Raising a lower bound with dressed operators: 8 electrons in 7 orbitals of carbonyl selenide with its C–Se bond stretched to 3.30 Å

Carbonyl selenide (COSe, SMILES O=C=[Se]), with its C–Se bond stretched from 1.67 to 3.30 Å. It lies along z. Bond lengths in Å: O–C 1.15. We keep 8 electrons in 7 atom-centred combinations of RHF/def2-SVP orbitals, and freeze the other 40. They are 1 = sp(C), 2 = s(Se), 3 = px(O), 4 = px(C), 5 = py(O), 6 = py(C), 7 = pz(Se).

Let a_p and b_p remove an up and a down electron from orbital p, and E_pq = a_p†a_q + b_p†b_q. Then H = Σ h_pq E_pq + ½ Σ (pq|rs) (E_pq E_rs − δ_qr E_ps) is defined by these rounded integrals, with h_pq = h_qp and (pq|rs) = (qp|rs) = (rs|pq). Any others are set to zero. That can drop small repulsion integrals. With that and the rounding, this H is only a model of the active space. Energies are in millihartree.
h11 = −3048, h22 = −2186, h33 = −3384, h44 = −2972, h55 = −3384, h66 = −2972, h77 = −1741, h12 = 6, h17 = −34, h27 = −147, h34 = −157, h56 = −157
(11|11) = 646, (11|22) = 181, (11|33) = 316, (11|44) = 569, (11|55) = 316, (11|66) = 569, (11|77) = 195, (22|22) = 483, (22|33) = 118, (22|44) = 158, (22|55) = 118, (22|66) = 158, (22|77) = 433, (33|33) = 835, (33|44) = 390, (33|55) = 751, (33|66) = 381, (33|77) = 123, (44|44) = 643, (44|55) = 381, (44|66) = 576, (44|77) = 168, (55|55) = 835, (55|66) = 390, (55|77) = 123, (66|66) = 643, (66|77) = 168, (77|77) = 430
(13|13) = 2, (14|14) = 92, (15|15) = 2, (16|16) = 92, (17|17) = 2, (27|27) = 93, (34|34) = 7, (35|35) = 42, (46|46) = 33, (56|56) = 7
(11|12) = −5, (11|27) = 36, (11|34) = −13, (11|56) = −13, (22|17) = −9, (22|34) = −2, (22|56) = −2, (33|12) = −3, (33|27) = 16, (33|34) = −11, (33|56) = −10, (44|12) = −6, (44|27) = 27, (44|56) = −2, (55|12) = −3, (55|27) = 16, (55|34) = −10, (55|56) = −11, (66|12) = −6, (66|27) = 27, (66|34) = −2, (77|17) = −7, (77|27) = 2, (77|34) = −2, (77|56) = −2
(12|27) = −4, (13|14) = −9, (14|24) = −2, (15|16) = −9, (16|26) = −2, (17|27) = 5, (34|56) = 5, (35|46) = 5

E₀ is the lowest energy of this finite-basis H for 8 electrons with total spin 0. ⟨H⟩ is linear in the moments γ_pq = ⟨E_pq⟩ and Γ(pq|rs) = ⟨E_pq E_rs⟩ − δ_qr γ_ps, the spin-free one- and two-electron reduced density matrices (RDMs). As H is real, we can take the state to be real, with γ_pq = γ_qp and Γ(pq|rs) = Γ(rs|pq) = Γ(qp|sr). Minimizing ⟨H⟩ over all values of the moments that meet a chosen set of necessary conditions is a semidefinite program, and gives a lower bound (the variational 2-RDM method, or bootstrap).

Our operators are the excitations E_pq, the triplet excitations M_pq = √6 b_p†a_q, the singlet pairs S_pq = b_q a_p + b_p a_q, the triplet pairs T_pq = √6 a_q a_p, the hole pairs S† and T†, and c_p = √2 a_p and c†. The square roots only clear fractions. Averaging a state over all directions of its spin leaves γ and Γ unchanged, so we always do so, for trial states too. Then γ and Γ determine the averages of our operators' products. Normal ordering gives
⟨E_pq†E_rs⟩ = δ_pr γ_qs + Γ(qp|rs)
⟨S_pq†S_rs⟩ = Γ(pr|qs) + Γ(ps|qr)
⟨T_pq†T_rs⟩ = Γ(pr|qs) − Γ(ps|qr)
For holes, add 2δ_pq w_rs + 2δ_rs w_pq − δ_ps w_rq − δ_rq w_ps to each Γ(pq|rs), where w = δ − γ.

The N-representability conditions that we impose are:
- Sum rules, two for the number of electrons and one for the total spin: Σ γ_pp = 8, Σ_r Γ(pq|rr) = 7γ_pq and Σ_r Γ(pr|rq) = −2γ_pq.
- Box bounds: 0 ≤ γ_pp ≤ 2, 0 ≤ Γ(pp|qq) ≤ 4, and any other γ is within ±1 and Γ within ±2.
- ⟨A†A⟩ ≥ 0 for each single operator A above.
- The square O†O has ⟨O†O⟩ ≥ 0 for every real combination O of the operators in a chosen basis, so that their moment matrix ⟨A†B⟩ is positive semidefinite. It has a block for each type of operator, and the constant 1 counts as type E. Complete blocks give the P (S, T), Q (S†, T†) and G (E, M) conditions.

This H is small enough to diagonalize, so we do that first. To make a trial state, we take the main kets of the exact lowest state, and optimize and round their amplitudes. This trial state, which we don't normalize, gives an upper bound. In its kets, pq creates the singlet pair a_p†b_q† + a_q†b_p†, and pp creates a_p†b_p†.
ψ = 100|11 22 33 55⟩ + 92|11 22 33 56⟩ + 92|11 22 34 55⟩ + 52|11 22 34 56⟩ + 41|11 22 33 66⟩ + 41|11 22 44 55⟩ + 14|11 22 34 66⟩ + 14|11 22 44 56⟩ + 12|17 22 33 56⟩ + 12|17 22 34 55⟩ + 11|17 22 33 55⟩ − 11|22 33 44 55⟩ − 11|22 33 44 56⟩ − 11|22 33 55 66⟩ − 11|22 34 55 66⟩ − 10|11 33 55 77⟩ − 9|11 33 56 77⟩ − 9|11 34 55 77⟩ + 8|17 22 34 56⟩ + 6|17 22 33 66⟩ + 6|17 22 44 55⟩ − 5|11 34 56 77⟩ − 5|22 33 44 66⟩ − 5|22 44 55 66⟩ + 4|11 22 35 46⟩ − 4|11 33 66 77⟩ − 4|11 44 55 77⟩ + 3|11 22 44 66⟩ + 2|17 22 34 66⟩ + 2|17 22 44 56⟩ − |11 34 66 77⟩ − |11 44 56 77⟩
Its energy is U ≈ −14887.103, and its correlation energy, counted from the determinant of its most occupied natural orbitals, is 84. The orbitals hold 1.94, 1.98, 1.46, 0.56, 1.46, 0.56 and 0.05 electrons, each rounded separately. By the gap we mean U minus the lower bound, and by a gain or loss a rise or fall of the lower bound. We also solve with complete blocks beforehand, and use that bound and E₀ to judge our progress and decide when to stop.

We start with these operators in the basis:
Complete blocks: M, S, T†
The bound is then −15241.

The solver's cost grows with the size of the moment matrix, so here we add dressed operators: fixed combinations of up to 7 terms, each of which takes only one row. To find candidates, we take the matrix that each block would have if it were complete, as 1 − θ times its value at the minimizer plus θ times its value in ψ. We search it for small submatrices with a negative eigenvalue, and round the lowest eigenvectors of the most promising. There are three ways to use each: imposing only its own square, adding it to the basis as one operator, so that it can mix with the others in its block, and adding each of its terms separately. Each way includes the one before. At each step we try each candidate as one operator, and keep the one that gains most. Afterwards we compare the three ways for the winner and a random sample of the others. Choices are made before rounding, and ties or very near ties are broken arbitrarily. Gains, losses and computed bounds follow from the rounded gaps, so a very small gain or loss shows as zero. Moments, matrix entries, weights and other diagnostics are each rounded from unrounded values, so they can disagree in the last digits, or show as zero when small. Numbers are computed in floating point unless they are called proved. Proved bounds are rounded outwards, and the windows between them come from the printed numbers, as do percentages. By the minimizer we mean the optimal moments, taken near their analytic centre if they aren't unique.

The dual solution is a certificate: it writes ⟨H⟩ as the bound plus nonnegative terms, such as weighted squares. A term's slack is its value in ψ, so the slacks add up to the gap and show where the bound, or ψ, falls short. In a tight certificate, an operator's square can therefore have a large weight only if the operator nearly annihilates ψ. A certificate's split into squares isn't unique, so squares that we quote in different places can come from different splits. If a square averages to −v at the minimizer, forcing it up to zero should raise the bound by about kv²/2, where k is its stiffness. A new operator often gains more than that, since it allows other squares too. One extra solve gives the stiffness of every square: 1/k = gᵀ(∇²Φ)⁻¹g, where g is the gradient of that average with respect to the independent moments, and Φ = −μ Σ log det is the interior-point solver's barrier, summed over the blocks and scalar inequalities, at the central path's point with μ = gap/200.

Step 1. The gap is 354. We try 14 candidates, and show 6.
Terms with most slack, taking at most one from each block: the square of T35† + 0.9 T46† + 0.3 T36† + 0.3 T45† with weight 41 has 79; the square of S44 + S66 + 0.85 S11 − 0.45 S17 + … with weight 19 has 35.
The off-diagonal moments that lower the minimizer's energy most, relative to ψ, are Γ(11|27) = −0.39 (0.00 in ψ; coefficient 72 in ⟨H⟩, counting every term with this moment), Γ(14|14) = −0.32 (−0.11 in ψ; coefficient 92 in ⟨H⟩) and Γ(16|16) = −0.32 (−0.11 in ψ; coefficient 92 in ⟨H⟩).
The minimizer has Γ(33|55) = 0.61 (2.03 in ψ) and Γ(35|53) = −0.31 (−1.03 in ψ; coefficient 42 in ⟨H⟩). For A = T35, B = T36 and C = T46,
⟨A†A⟩ = Γ(33|55) − Γ(35|53) = 0.93
⟨A†B⟩ = Γ(33|56) − Γ(35|63) = 1.72, ⟨B†B⟩ = Γ(33|66) − Γ(36|63) = 2.27
⟨A†C⟩ = Γ(34|56) − Γ(36|54) = 0.12, ⟨B†C⟩ = Γ(34|66) − Γ(36|64) = 1.05, ⟨C†C⟩ = Γ(44|66) − Γ(46|64) = 0.55
So O = A − 0.9B + 0.8C has ⟨O†O⟩ = −1.3, against 1.4 in ψ.
θ | O | ⟨O†O⟩ | in ψ | k | kv²/2 | gain from its square | as one operator | as separate terms
0.7 | E77 − 0.8 E44 − 0.8 E66 + 0.5 E22 | −3.2 | 0.37 | 26 | 133 | 85 | 85 | 96
0 | E33 + E55 − 0.9 E11 − 0.6 E44 − 0.6 E66 | −4.5 | 1.4 | 19 | 192 | 126 | 126 | 128
0 | E44 + E66 − E77 − 0.9 E22 | −5.2 | 1.0 | 11 | 149 | 94 | 94 | 96
0.7 | S11† + 0.4 S44† + 0.4 S66† + 0.3 S34† + 0.3 S56† | −1.0 | 0.04 | 70 | 35 | 21 | 21 | 34
0.7 | S11† + 0.7 S44† + 0.6 S34† | −1.0 | 0.12 | 31 | 16 | 11 | 11 | 16
0 | T35 − 0.9 T36 + 0.8 T46 | −1.3 | 1.4 | 14 | 12 | 11 | 11 | 12
We keep E33 + E55 − 0.9 E11 − 0.6 E44 − 0.6 E66. To see why E33 and E11 go together, note that E33|11 22 33 56⟩ = E11|11 22 33 56⟩. So this ket of ψ is annihilated by E33 − E11. Its square averages to 0.64 in ψ, against 2.4 for E33 alone.

Step 2. The gap is 228.1. We try 14 candidates, and show 4.
θ | O | ⟨O†O⟩ | in ψ | k | kv²/2 | gain from its square | as one operator | as separate terms
0 | E77 − 0.9 E33 − 0.9 E55 + 0.8 E22 + 0.5 E34 + 0.5 E56 | −2.5 | 0.12 | 12 | 38 | 46.2 | 47.5 | 120.6
0.7 | E33 + E55 − E77 − 0.9 E22 − 0.6 E34 − 0.6 E56 | −2.9 | 0.11 | 8.5 | 36 | 47.8 | 50.6 | 120.6
0.7 | E55 − E77 − 0.9 E22 + 0.8 E33 − 0.8 E56 | −2.4 | 0.15 | 12 | 35 | 44.3 | 45.1 | 106.4
0.7 | S11† + 0.7 S33† + 0.7 S55† + 0.3 S56† + 0.2 S66† | −0.93 | 0.036 | 16 | 6.9 | 10.2 | 10.2 | 20.9
We keep E33 + E55 − E77 − 0.9 E22 − 0.6 E34 − 0.6 E56. The operator E56 − 0.6 E55 takes an electron from the antibonding combination of py(C) and py(O), φ6 − 0.6φ5 (where φ_p is orbital p), which holds only 0.06 electrons. So its square averages to only 0.12 in ψ, against 1.0 for E56 alone.

Step 3. The gap is 177.5. We try 15 candidates, and show 6.
Terms with most slack: the square of E33 + E55 − 0.74 E11 − 0.49 E44 + … with weight 80 has 80.
Off the diagonal, the energy is lowered most by Γ(14|14) = −0.28 (−0.11 in ψ; coefficient 92 in ⟨H⟩), Γ(16|16) = −0.28 (−0.11 in ψ; coefficient 92 in ⟨H⟩), Γ(27|27) = −0.31 (−0.19 in ψ; coefficient 93 in ⟨H⟩) and γ17 = 0.40 (0.25 in ψ; coefficient −68 in ⟨H⟩).
The minimizer has Γ(44|66) = 0.04 (0.22 in ψ), Γ(46|64) = 0.04 (−0.13 in ψ; coefficient 33 in ⟨H⟩), Γ(33|66) = 1.09, Γ(34|66) = 0.38, Γ(36|63) = −0.55 and Γ(36|64) = −0.19. For O = T46 − 0.3 T36,
⟨O†O⟩ = [Γ(44|66) − Γ(46|64)] + 0.09[Γ(33|66) − Γ(36|63)] − 0.6[Γ(34|66) − Γ(36|64)] = 0.000 + 0.148 − 0.342 = −0.194, against 0.085 in ψ.
θ | O | ⟨O†O⟩ | in ψ | k | kv²/2 | gain from its square | as one operator | as separate terms
0.7 | E77 + 0.9 E22 − 0.9 E44 − 0.9 E66 − 0.5 E34 − 0.5 E56 | −1.8 | 0.09 | 20 | 32 | 52.0 | 62.6 | 85.0
0 | E22 + E77 − 0.8 E44 − 0.8 E66 − 0.6 E11 | −1.6 | 0.36 | 45 | 58 | 57.9 | 68.5 | 85.0
0 | S11† + 0.5 S33† + 0.5 S55† + 0.2 S44† + 0.2 S66† | −0.53 | 0.19 | 53 | 7.4 | 13.1 | 13.1 | 23.4
0 | S11† + S33† + S55† | −0.94 | 0.14 | 13 | 5.7 | 9.8 | 9.8 | 12.0
0.7 | S11† + 0.5 S33† + 0.5 S55† + 0.3 S34† + 0.3 S56† + 0.2 S44† + 0.2 S66† | −0.54 | 0.003 | 41 | 6.0 | 11.7 | 11.7 | 25.2
0 | T46 − 0.3 T36 | −0.19 | 0.085 | 140 | 2.5 | 4.7 | 4.7 | 4.8
We keep E22 + E77 − 0.8 E44 − 0.8 E66 − 0.6 E11. Note that E11|11 22 33 56⟩ = E22|11 22 33 56⟩. So this ket of ψ is annihilated by E11 − E22. Its square averages to 0.12 in ψ, against 3.8 for E11 alone.

Step 4. The gap is 109.0. We try 11 candidates, and show 4.
Slack in each block or other part of the certificate, leaving out any that rounds to zero: single operators 12, E 39, M 40, S 14, T† 4.
Off the diagonal, the energy is lowered most by Γ(27|27) = −0.36 (−0.19 in ψ; coefficient 93 in ⟨H⟩), Γ(27|44) = −0.30 (0.00 in ψ; coefficient 54 in ⟨H⟩), Γ(27|66) = −0.30 (0.00 in ψ; coefficient 54 in ⟨H⟩) and Γ(14|14) = −0.27 (−0.11 in ψ; coefficient 92 in ⟨H⟩).
The minimizer has Γ(22|22) = 1.812 (1.98 in ψ), Γ(27|27) = −0.36 (−0.19 in ψ; coefficient 93 in ⟨H⟩), γ22 = 1.906, γ77 = 0.19 and Γ(77|77) = 0.07. For O = S22† + 0.2 S77†,
⟨O†O⟩ = [4 − 4γ22 + 2Γ(22|22)] + 0.04[4 − 4γ77 + 2Γ(77|77)] + 0.8Γ(27|27) = 0.000 + 0.135 − 0.288 = −0.153, against 0.041 in ψ.
θ | O | ⟨O†O⟩ | in ψ | k | kv²/2 | gain from its square | as one operator | as separate terms
0 | E27 + 0.5 E11 − 0.5 E33 − 0.5 E55 + 0.4 E44 + 0.4 E66 + 0.4 E72 | −1.2 | 0.55 | 14 | 10 | 7.1 | 8.9 | 18.7
0 | E27 + 0.7 E66 − 0.4 E33 + 0.3 E72 | −0.50 | 0.28 | 25 | 3.1 | 2.7 | 7.9 | 14.1
0.7 | S11† + 0.7 S33† + 0.7 S55† | −0.63 | 0.052 | 110 | 22 | 16.6 | 16.6 | 17.6
0 | S22† + 0.2 S77† | −0.15 | 0.041 | 840 | 9.5 | 8.1 | 8.1 | 10.7
We keep S11† + 0.7 S33† + 0.7 S55†. Note that S11†|22 33 55 66⟩ = S55†|11 22 33 66⟩. These kets have amplitudes −11 and 41 in ψ, so they cancel in S11† + 0.27 S55†. Its square averages to 0.034 in ψ, against 0.050 for S11† alone.

Step 5. The gap is 92.4. We try 10 candidates, and show 6.
The minimizer has Γ(35|35) = 0.08 (0.00 in ψ; coefficient 42 in ⟨H⟩) and Γ(33|33) = 0.83 (0.99 in ψ). For A = S33†, B = S55†, C = S34† and D = S56†,
⟨A†A⟩ = 4 − 4γ33 + 2Γ(33|33) = 0.05
⟨A†B⟩ = 2Γ(35|35) = 0.16, ⟨B†B⟩ = 4 − 4γ55 + 2Γ(55|55) = 0.05
⟨A†C⟩ = −2γ34 + 2Γ(33|34) = −0.41, ⟨B†C⟩ = 2Γ(35|45) = 0.00, ⟨C†C⟩ = 2 − γ33 − γ44 + Γ(33|44) + Γ(34|43) = 1.03
⟨A†D⟩ = 2Γ(35|36) = 0.00, ⟨B†D⟩ = −2γ56 + 2Γ(55|56) = −0.41, ⟨C†D⟩ = Γ(35|46) + Γ(36|45) = −0.02, ⟨D†D⟩ = 2 − γ55 − γ66 + Γ(55|66) + Γ(56|65) = 1.03
So O = A − B + 0.3C − 0.3D has ⟨O†O⟩ = −0.52, against 0.026 in ψ.
θ | O | ⟨O†O⟩ | in ψ | k | kv²/2 | gain from its square | as one operator | as separate terms
0 | E27 + 0.5 E11 − 0.5 E33 − 0.5 E55 + 0.4 E44 + 0.4 E66 + 0.3 E72 | −1.0 | 0.46 | 17 | 8.5 | 6.5 | 7.6 | 18.6
0 | S22† + 0.2 S77† | −0.15 | 0.041 | 860 | 10 | 7.6 | 7.6 | 10.1
0 | S33† − S55† + 0.3 S34† − 0.3 S56† | −0.52 | 0.026 | 22 | 3.0 | 4.4 | 4.4 | 9.2
0.7 | S22† + 0.1 S77† | −0.11 | 0.001 | 2900 | 18 | 9.4 | 9.4 | 10.1
0 | S35† − 0.3 S46† | −0.077 | 0.024 | 1400 | 4.2 | 3.2 | 3.2 | 3.2
0 | S35† + 0.4 S36† | −0.10 | 0.005 | 660 | 3.3 | 3.2 | 3.2 | 3.4
We keep S22† + 0.1 S77†. Note that S22†|11 33 56 77⟩ = S77†|11 22 33 56⟩. These kets have amplitudes −9 and 92 in ψ, so they cancel in S22† + 0.098 S77†. Its square averages to 0.00056 in ψ, against 0.036 for S22† alone.

Step 6. The gap is 83.0. We try 11 candidates, and show 5.
The minimizer has Γ(33|55) = 1.83 (2.03 in ψ) and Γ(34|55) = 1.16 (1.25 in ψ; coefficient −20 in ⟨H⟩). For A = S35† and B = S45†,
⟨A†A⟩ = 2 − γ33 − γ55 + Γ(33|55) + Γ(35|53) = 0
⟨A†B⟩ = −γ34 + Γ(34|55) + Γ(35|54) = −0.23, ⟨B†B⟩ = 2 − γ44 − γ55 + Γ(44|55) + Γ(45|54) = 0.52
So O = A + 0.4B has ⟨O†O⟩ = −0.10, against 0.005 in ψ.
θ | O | ⟨O†O⟩ | in ψ | k | kv²/2 | gain from its square | as one operator | as separate terms
0.7 | E27 − 0.5 E33 + 0.5 E56 − 0.4 E55 + 0.4 E66 + 0.3 E11 + 0.2 E72 | −0.70 | 0.084 | 36 | 8.8 | 6.6 | 9.3 | 18.8
0 | S33† − S55† + 0.3 S34† − 0.3 S56† | −0.53 | 0.026 | 26 | 3.7 | 4.7 | 4.7 | 9.5
0.7 | S33† − S55† + 0.4 S34† − 0.4 S56† | −0.55 | 0.014 | 23 | 3.5 | 4.9 | 4.9 | 9.5
0 | S55† − 0.7 S33† + 0.3 S56† | −0.31 | 0.083 | 53 | 2.5 | 3.0 | 3.1 | 4.9
0 | S35† + 0.4 S45† | −0.10 | 0.005 | 700 | 3.5 | 3.5 | 3.5 | 3.6
We keep E27 − 0.5 E33 + 0.5 E56 − 0.4 E55 + 0.4 E66 + 0.3 E11 + 0.2 E72. The operator E55 − 1.7 E56 takes an electron from the antibonding combination of py(O) and py(C), φ5 − 1.7φ6, which holds only 0.06 electrons. So its square averages to only 0.35 in ψ, against 2.4 for E55 alone.

Step 7. The gap is 73.7. We try 11 candidates, and show 5.
Slack by part: single operators 4, E 35, M 25, S 4, S† 2, T† 4.
Off the diagonal, the energy is lowered most by Γ(16|16) = −0.23 (−0.11 in ψ; coefficient 92 in ⟨H⟩), Γ(11|27) = −0.13 (0.00 in ψ; coefficient 72 in ⟨H⟩) and Γ(14|14) = −0.21 (−0.11 in ψ; coefficient 92 in ⟨H⟩).
The minimizer has Γ(35|35) = 0.09 (0.00 in ψ; coefficient 42 in ⟨H⟩) and Γ(33|33) = 0.85 (0.99 in ψ). For A = S33†, B = S55†, C = S34† and D = S56†,
⟨A†A⟩ = 4 − 4γ33 + 2Γ(33|33) = 0.03
⟨A†B⟩ = 2Γ(35|35) = 0.17, ⟨B†B⟩ = 4 − 4γ55 + 2Γ(55|55) = 0.04
⟨A†C⟩ = −2γ34 + 2Γ(33|34) = −0.40, ⟨B†C⟩ = 2Γ(35|45) = 0.00, ⟨C†C⟩ = 2 − γ33 − γ44 + Γ(33|44) + Γ(34|43) = 1.02
⟨A†D⟩ = 2Γ(35|36) = 0.00, ⟨B†D⟩ = −2γ56 + 2Γ(55|56) = −0.41, ⟨C†D⟩ = Γ(35|46) + Γ(36|45) = −0.02, ⟨D†D⟩ = 2 − γ55 − γ66 + Γ(55|66) + Γ(56|65) = 0.99
So O = A − B + 0.3C − 0.3D has ⟨O†O⟩ = −0.57, against 0.026 in ψ.
θ | O | ⟨O†O⟩ | in ψ | k | kv²/2 | gain from its square | as one operator | as separate terms
0 | E33 + 0.9 E55 − 0.8 E11 + 0.8 E17 − 0.8 E22 − 0.6 E44 + 0.5 E43 | −0.92 | 0.29 | 16 | 6.8 | 5.0 | 9.0 | 30.0
0 | S33† − S55† + 0.3 S34† − 0.3 S56† | −0.57 | 0.026 | 31 | 5.0 | 5.6 | 5.6 | 11.0
0.7 | S33† − S55† + 0.4 S34† − 0.4 S56† | −0.60 | 0.014 | 27 | 4.9 | 5.9 | 5.9 | 11.0
0 | S35† − 0.3 S46† | −0.080 | 0.024 | 1500 | 4.8 | 3.9 | 3.9 | 3.9
0 | S35† + 0.4 S36† | −0.10 | 0.005 | 770 | 3.9 | 4.0 | 4.0 | 4.2
We keep E33 + 0.9 E55 − 0.8 E11 + 0.8 E17 − 0.8 E22 − 0.6 E44 + 0.5 E43. The operator E43 − 1.7 E44 takes an electron from the antibonding combination of px(O) and px(C), φ3 − 1.7φ4, which holds only 0.06 electrons. So its square averages to only 0.34 in ψ, against 1.9 for E43 alone.

Step 8. The gap is 64.7. We try 12 candidates, and show 5.
Terms with most slack: the square of E33 + 0.98 E55 − 0.71 E44 − 0.66 E66 + … with weight 71 has 21; the square of M51 + 0.77 M61 + 0.68 M15 − 0.54 M16 + … with weight 29 has 7.
The minimizer has Γ(55|55) = 0.87 (0.99 in ψ) and Γ(35|35) = 0.08 (0.00 in ψ; coefficient 42 in ⟨H⟩). For A = S55†, B = S33† and C = S56†,
⟨A†A⟩ = 4 − 4γ55 + 2Γ(55|55) = 0.07
⟨A†B⟩ = 2Γ(35|35) = 0.15, ⟨B†B⟩ = 4 − 4γ33 + 2Γ(33|33) = 0.11
⟨A†C⟩ = −2γ56 + 2Γ(55|56) = −0.40, ⟨B†C⟩ = 2Γ(35|36) = 0.03, ⟨C†C⟩ = 2 − γ55 − γ66 + Γ(55|66) + Γ(56|65) = 1.00
So O = A − 0.6B + 0.4C has ⟨O†O⟩ = −0.24, against 0.059 in ψ.
θ | O | ⟨O†O⟩ | in ψ | k | kv²/2 | gain from its square | as one operator | as separate terms
0 | E11 − 0.8 E33 + 0.6 E66 − 0.4 E55 − 0.4 E65 − 0.3 E43 + 0.2 E71 | −0.32 | 0.11 | 130 | 6.7 | 7.5 | 16.6 | 36.9
0.7 | E33 − 0.7 E66 − 0.6 E34 − 0.4 E11 + 0.3 E43 − 0.3 E44 + 0.14 E65 | −0.19 | 0.021 | 230 | 4.2 | 6.9 | 12.4 | 31.3
0 | S35† + 0.4 S36† | −0.10 | 0.005 | 700 | 3.5 | 3.2 | 3.2 | 3.2
0 | S55† − 0.6 S33† + 0.4 S56† | −0.24 | 0.059 | 65 | 1.9 | 2.3 | 2.4 | 2.8
0 | T37 + 0.6 T13 − 0.6 T14 + 0.3 T24 + 0.3 T47 − 0.2 T23 | −0.024 | 0.20 | 30 | <0.1 | 0.0 | 0.0 | 0.0
We keep E11 − 0.8 E33 + 0.6 E66 − 0.4 E55 − 0.4 E65 − 0.3 E43 + 0.2 E71. The operator E65 − 1.7 E66 takes an electron from the antibonding combination of py(O) and py(C), φ5 − 1.7φ6, which holds only 0.06 electrons. So its square averages to only 0.34 in ψ, against 1.9 for E65 alone.

Step 9. The gap is 48.1. We try 11 candidates, and show 4.
Slack by part: single operators 1.2, E 17.6, M 21.7, S 3.4, S† 1.7, T† 2.5.
Off the diagonal, the energy is lowered most by Γ(16|61) = −0.66 (−0.53 in ψ; coefficient 92 in ⟨H⟩), γ34 = 0.862 (0.829 in ψ; coefficient −314 in ⟨H⟩), Γ(14|14) = −0.20 (−0.11 in ψ; coefficient 92 in ⟨H⟩) and Γ(16|16) = −0.19 (−0.11 in ψ; coefficient 92 in ⟨H⟩).
The minimizer has Γ(27|66) = 0.06 (0.00 in ψ; coefficient 54 in ⟨H⟩) and Γ(26|67) = −0.04 (0.00 in ψ; coefficient 0 in ⟨H⟩). For A = T67, B = T26, C = T25 and D = T15,
⟨A†A⟩ = Γ(66|77) − Γ(67|76) = 0.074
⟨A†B⟩ = Γ(26|67) − Γ(27|66) = −0.098, ⟨B†B⟩ = Γ(22|66) − Γ(26|62) = 1.90
⟨A†C⟩ = Γ(26|57) − Γ(27|56) = 0.059, ⟨B†C⟩ = Γ(22|56) − Γ(25|62) = 2.54, ⟨C†C⟩ = Γ(22|55) − Γ(25|52) = 3.93
⟨A†D⟩ = Γ(16|57) − Γ(17|56) = −0.46, ⟨B†D⟩ = Γ(12|56) − Γ(16|52) = 0.01, ⟨C†D⟩ = Γ(12|55) − Γ(15|52) = 0.05, ⟨D†D⟩ = Γ(11|55) − Γ(15|51) = 3.79
So O = A + 0.4B − 0.3C + 0.1D has ⟨O†O⟩ = −0.048, against 0.083 in ψ.
θ | O | ⟨O†O⟩ | in ψ | k | kv²/2 | gain from its square | as one operator | as separate terms
0.7 | E44 + 0.6 E34 − 0.5 E22 − 0.38 E55 + 0.3 E11 − 0.3 E77 − 0.2 E43 | −0.14 | 0.026 | 230 | 2.3 | 3.3 | 9.3 | 13.2
0 | S55† + 0.6 S11† − 0.6 S33† + 0.3 S44† + 0.3 S56† | −0.27 | 0.040 | 39 | 1.4 | 1.5 | 1.9 | 3.7
0 | S55† + 0.4 S56† | −0.10 | 0.007 | 190 | 1.0 | 0.9 | 1.0 | 1.1
0 | T67 + 0.4 T26 − 0.3 T25 + 0.1 T15 | −0.048 | 0.083 | 47 | 0.1 | 0.0 | 0.0 | 0.1
We keep E44 + 0.6 E34 − 0.5 E22 − 0.38 E55 + 0.3 E11 − 0.3 E77 − 0.2 E43. Note that E44|11 22 34 55⟩ = 0.5 E55|11 22 34 55⟩. So this ket of ψ is annihilated by E44 − 0.5 E55. Its square averages to 0.35 in ψ, against 0.64 for E44 alone.

Step 10. The gap is 38.8. We try 10 candidates, and show 4.
Terms with most slack: the square of E33 + 0.91 E55 − 0.6 E11 − 0.49 E34 + … with weight 134 has 9; the square of M14 − 0.92 M31 − 0.87 M41 − 0.82 M13 + … with weight 15 has 5.
The minimizer has Γ(14|41) = −0.607 (−0.53 in ψ; coefficient 92 in ⟨H⟩), Γ(14|14) = −0.201 (−0.11 in ψ; coefficient 92 in ⟨H⟩), γ11 = 1.87, γ17 = 0.33, γ44 = 0.614, γ77 = 0.14, Γ(14|47) = −0.05, Γ(14|74) = −0.020 and Γ(47|74) = −0.03. For O = E14 − 0.3 E47 + 0.2 E41,
⟨O†O⟩ = [γ44 + Γ(14|41)] + 0.09[γ77 + Γ(47|74)] + 0.04[γ11 + Γ(14|41)] − 0.6Γ(14|74) + 0.4Γ(14|14) − 0.12[γ17 + Γ(14|47)] = 0.007 + 0.010 + 0.051 + 0.012 − 0.080 − 0.034 = −0.034, against 0.031 in ψ.
θ | O | ⟨O†O⟩ | in ψ | k | kv²/2 | gain from its square | as one operator | as separate terms
0.7 | E27 + 0.6 E33 − 0.6 E34 − 0.5 E44 − 0.4 E66 + 0.24 E43 + 0.1 E72 | −0.14 | 0.016 | 81 | 0.8 | 0.6 | 1.5 | 4.7
0 | E14 − 0.3 E47 + 0.2 E41 | −0.034 | 0.031 | 820 | 0.5 | 0.4 | 0.4 | 0.4
0 | S55† + 0.6 S56† + 0.5 S11† − 0.5 S33† − 0.3 S34† + 0.3 S66† | −0.26 | 0.016 | 22 | 0.7 | 0.6 | 0.8 | 3.6
0 | S55† − 0.2 S66† | −0.070 | 0.036 | 310 | 0.8 | 0.5 | 0.6 | 1.0
We keep E27 + 0.6 E33 − 0.6 E34 − 0.5 E44 − 0.4 E66 + 0.24 E43 + 0.1 E72. The operator E44 − 0.6 E43 takes an electron from the antibonding combination of px(C) and px(O), φ4 − 0.6φ3, which holds only 0.06 electrons. So its square averages to only 0.12 in ψ, against 0.64 for E44 alone.

Step 11. The gap is 37.3. We try 11 candidates, and show 6.
The minimizer has Γ(55|55) = 0.878 (0.99 in ψ), Γ(11|11) = 1.77 (1.91 in ψ), Γ(15|15) = −0.056 (−0.025 in ψ; coefficient 2 in ⟨H⟩), γ11 = 1.860 and γ55 = 1.437. For O = S55† + 0.7 S11†,
⟨O†O⟩ = [4 − 4γ55 + 2Γ(55|55)] + 0.49[4 − 4γ11 + 2Γ(11|11)] + 2.8Γ(15|15) = 0.008 + 0.049 − 0.157 = −0.100, against 0.10 in ψ.
θ | O | ⟨O†O⟩ | in ψ | k | kv²/2 | gain from its square | as one operator | as separate terms
0 | E14 − 0.7 E37 + 0.1 E41 | −0.068 | 0.029 | 210 | 0.5 | 0.7 | 0.7 | 0.8
0.7 | S55† + 0.4 S56† | −0.12 | 0.007 | 340 | 2.4 | 1.7 | 1.9 | 2.1
0 | S55† + 0.6 S11† + 0.5 S56† − 0.4 S33† − 0.3 S34† + 0.2 S66† | −0.27 | 0.010 | 40 | 1.5 | 1.6 | 2.1 | 5.0
0 | S55† + 0.3 S56† | −0.12 | 0.013 | 490 | 3.5 | 1.8 | 2.0 | 2.1
0.7 | S55† + 0.6 S56† + 0.5 S11† − 0.5 S33† − 0.2 S34† + 0.2 S66† | −0.25 | 0.006 | 36 | 1.1 | 1.4 | 2.1 | 5.0
0 | S55† + 0.7 S11† | −0.10 | 0.10 | 160 | 0.8 | 0.7 | 1.0 | 1.0
We keep S55† + 0.6 S11† + 0.5 S56† − 0.4 S33† − 0.3 S34† + 0.2 S66†. Since S11† puts an electron into the nearly full sp(C), it nearly annihilates ψ, and its square averages to only 0.050 there.

Step 12. The gap is 35.2. We try 11 candidates, and show 4.
Slack by part: single operators 0.1, E 10.3, M 15.9, S 3.9, S† 1.8, T† 3.2.
Off the diagonal, the energy is lowered most by Γ(11|27) = −0.21 (0.00 in ψ; coefficient 72 in ⟨H⟩), Γ(14|14) = −0.24 (−0.11 in ψ; coefficient 92 in ⟨H⟩), Γ(16|16) = −0.19 (−0.11 in ψ; coefficient 92 in ⟨H⟩) and γ17 = 0.35 (0.25 in ψ; coefficient −68 in ⟨H⟩).
The minimizer has Γ(11|11) = 1.77 (1.91 in ψ) and Γ(14|14) = −0.24 (−0.11 in ψ; coefficient 92 in ⟨H⟩). For A = S11†, B = S55†, C = S66† and D = S44†,
⟨A†A⟩ = 4 − 4γ11 + 2Γ(11|11) = 0.10
⟨A†B⟩ = 2Γ(15|15) = −0.05, ⟨B†B⟩ = 4 − 4γ55 + 2Γ(55|55) = 0.08
⟨A†C⟩ = 2Γ(16|16) = −0.37, ⟨B†C⟩ = 2Γ(56|56) = 0.43, ⟨C†C⟩ = 4 − 4γ66 + 2Γ(66|66) = 1.80
⟨A†D⟩ = 2Γ(14|14) = −0.48, ⟨B†D⟩ = 2Γ(45|45) = 0.03, ⟨C†D⟩ = 2Γ(46|46) = 0.07, ⟨D†D⟩ = 4 − 4γ44 + 2Γ(44|44) = 1.89
So O = A − 0.5B + 0.3C + 0.2D has ⟨O†O⟩ = −0.13, against 0.034 in ψ.
θ | O | ⟨O†O⟩ | in ψ | k | kv²/2 | gain from its square | as one operator | as separate terms
0.7 | E37 − 0.9 E14 + 0.4 E13 − 0.3 E31 − 0.3 E41 + 0.2 E47 | −0.14 | 0.021 | 94 | 0.9 | 0.9 | 0.9 | 1.5
0.7 | E37 − 0.8 E14 + 0.3 E13 | −0.064 | 0.0087 | 160 | 0.3 | 0.4 | 0.4 | 0.5
0 | S11† − 0.5 S55† + 0.3 S66† + 0.2 S44† | −0.13 | 0.034 | 310 | 2.6 | 3.8 | 4.4 | 4.9
0.7 | S11† + 0.15 S44† + 0.1 S66† | −0.056 | 0.0056 | 630 | 1.0 | 1.6 | 2.5 | 4.7
We keep S11† − 0.5 S55† + 0.3 S66† + 0.2 S44†.

Step 13. The gap is 30.8. We try 13 candidates, and show 5.
The minimizer has Γ(12|72) = 0.069 (0.02 in ψ; coefficient −8 in ⟨H⟩), Γ(22|22) = 1.924 (1.98 in ψ), γ77 = 0.15 (0.05 in ψ), γ11 = 1.86, γ22 = 1.948, Γ(11|77) = 0.10 and Γ(17|71) = 0.05. For O = S22† − 0.7 S17†,
⟨O†O⟩ = [4 − 4γ22 + 2Γ(22|22)] + 0.49[2 − γ11 − γ77 + Γ(11|77) + Γ(17|71)] − 2.8Γ(12|72) = 0.056 + 0.069 − 0.193 = −0.068, against 0.013 in ψ.
θ | O | ⟨O†O⟩ | in ψ | k | kv²/2 | gain from its square | as one operator | as separate terms
0.7 | E55 − 0.9 E56 − 0.6 E44 − 0.6 E66 + 0.4 E65 − 0.2 E11 | −0.091 | 0.016 | 240 | 1.0 | 1.3 | 1.9 | 10.2
0 | S17† − 0.6 S22† + 0.5 S11† + 0.5 S33† + 0.5 S55† + 0.1 S77† | −0.19 | 0.050 | 47 | 0.8 | 0.7 | 2.1 | 2.5
0.7 | S33† − 0.9 S22† + 0.8 S11† + 0.7 S17† + 0.7 S34† + 0.5 S55† + 0.3 S44† | −0.30 | 0.020 | 16 | 0.7 | 0.8 | 3.4 | 4.3
0.7 | S33† + 0.7 S34† + 0.2 S44† | −0.067 | 0.0022 | 230 | 0.5 | 0.6 | 1.9 | 2.4
0 | S22† − 0.7 S17† | −0.068 | 0.013 | 53 | 0.1 | 0.2 | 2.2 | 2.3
We keep S33† − 0.9 S22† + 0.8 S11† + 0.7 S17† + 0.7 S34† + 0.5 S55† + 0.3 S44†. Since S22† puts an electron into the nearly full s(Se), it nearly annihilates ψ, and its square averages to only 0.036 there.

Step 14. The gap is 27.38. We try 11 candidates, and show 4.
Terms with most slack: the square of E33 + 0.77 E55 − 0.48 E34 − 0.45 E22 + … with weight 143 has 6; the square of M11 − 0.58 M44 − 0.48 M66 + 0.45 M65 + … with weight 25 has 2.3; the square of S11† − 0.57 S55† + 0.39 S66† − 0.27 S33† + … with weight 48 has 2.1.
θ | O | ⟨O†O⟩ | in ψ | k | kv²/2 | gain from its square | as one operator | as separate terms
0 | E66 − 0.9 E55 + 0.9 E56 + 0.7 E44 − 0.5 E27 − 0.5 E65 − 0.4 E77 | −0.20 | 0.051 | 43 | 0.86 | 0.91 | 1.74 | 10.80
0 | E55 − E56 − 0.8 E66 − 0.7 E44 + 0.4 E65 | −0.12 | 0.043 | 100 | 0.72 | 0.80 | 2.35 | 8.72
0.7 | E56 − 0.9 E55 + 0.8 E66 + 0.6 E44 − 0.4 E65 | −0.10 | 0.023 | 140 | 0.70 | 0.85 | 2.45 | 8.72
0 | S22† − 0.8 S17† − 0.7 S27† + 0.4 S34† + 0.2 S44† | −0.12 | 0.033 | 22 | 0.16 | 0.14 | 0.23 | 1.68
We keep E56 − 0.9 E55 + 0.8 E66 + 0.6 E44 − 0.4 E65.

With 14 dressed operators, the bound is −14912.03 and the gap is 24.93. We stop here to keep the program small. The operators' squares alone would leave a gap of 89.2, and their separate terms (25 operators) would leave 15.23.
For comparison, a greedy search with up to 14 plain operators picks these, with the gap after each: E22, E44, E66 and E77 → 257.5; E11, E33, E34 and E55 → 107.4; E43 → 79.4; E56 → 68.1; E65 → 56.7; E71 → 47.3; E72 → 39.2; E27 → 37.4.

Completing every block, which gives all of P, Q and G, would leave a gap of 9.71. Adding the T1 and T2 conditions as well, ⟨O†O + OO†⟩ ≥ 0 for every cubic O, would leave 1.421.

The sum-of-squares certificate for the conditions that we chose, rounded to rational numbers and verified in exact arithmetic, proves E₀ ≥ −14912.04. These are some of its main squares:
weight | operator | slack
53 | M11 + 0.25 M65 + 0.24 M43 + 0.21 M55 + … | 1.1
47 | T36† − 0.67 T45† + 0.39 T35† + 0.1 T46† | 0.4
36 | M36 − 0.39 M35 + 0.27 M46 − 0.19 M45 + … | 0.4
30 | T35† + 0.9 T45† + 0.3 T46† | 0.2
21 | M44 + 0.58 M33 + 0.37 M77 − 0.3 M43 + … | 0.7
18 | M66 + 0.73 M55 + 0.36 M77 − 0.27 M33 + … | 0.4

With the trial state, we have proved −14912.04 ≤ E₀ ≤ −14887.10, a window of 24.94, or 30% of ψ's correlation energy. Our earlier diagonalization gave E₀ ≈ −14888.27, so the lower bound is off by 23.77 and the upper by 1.17.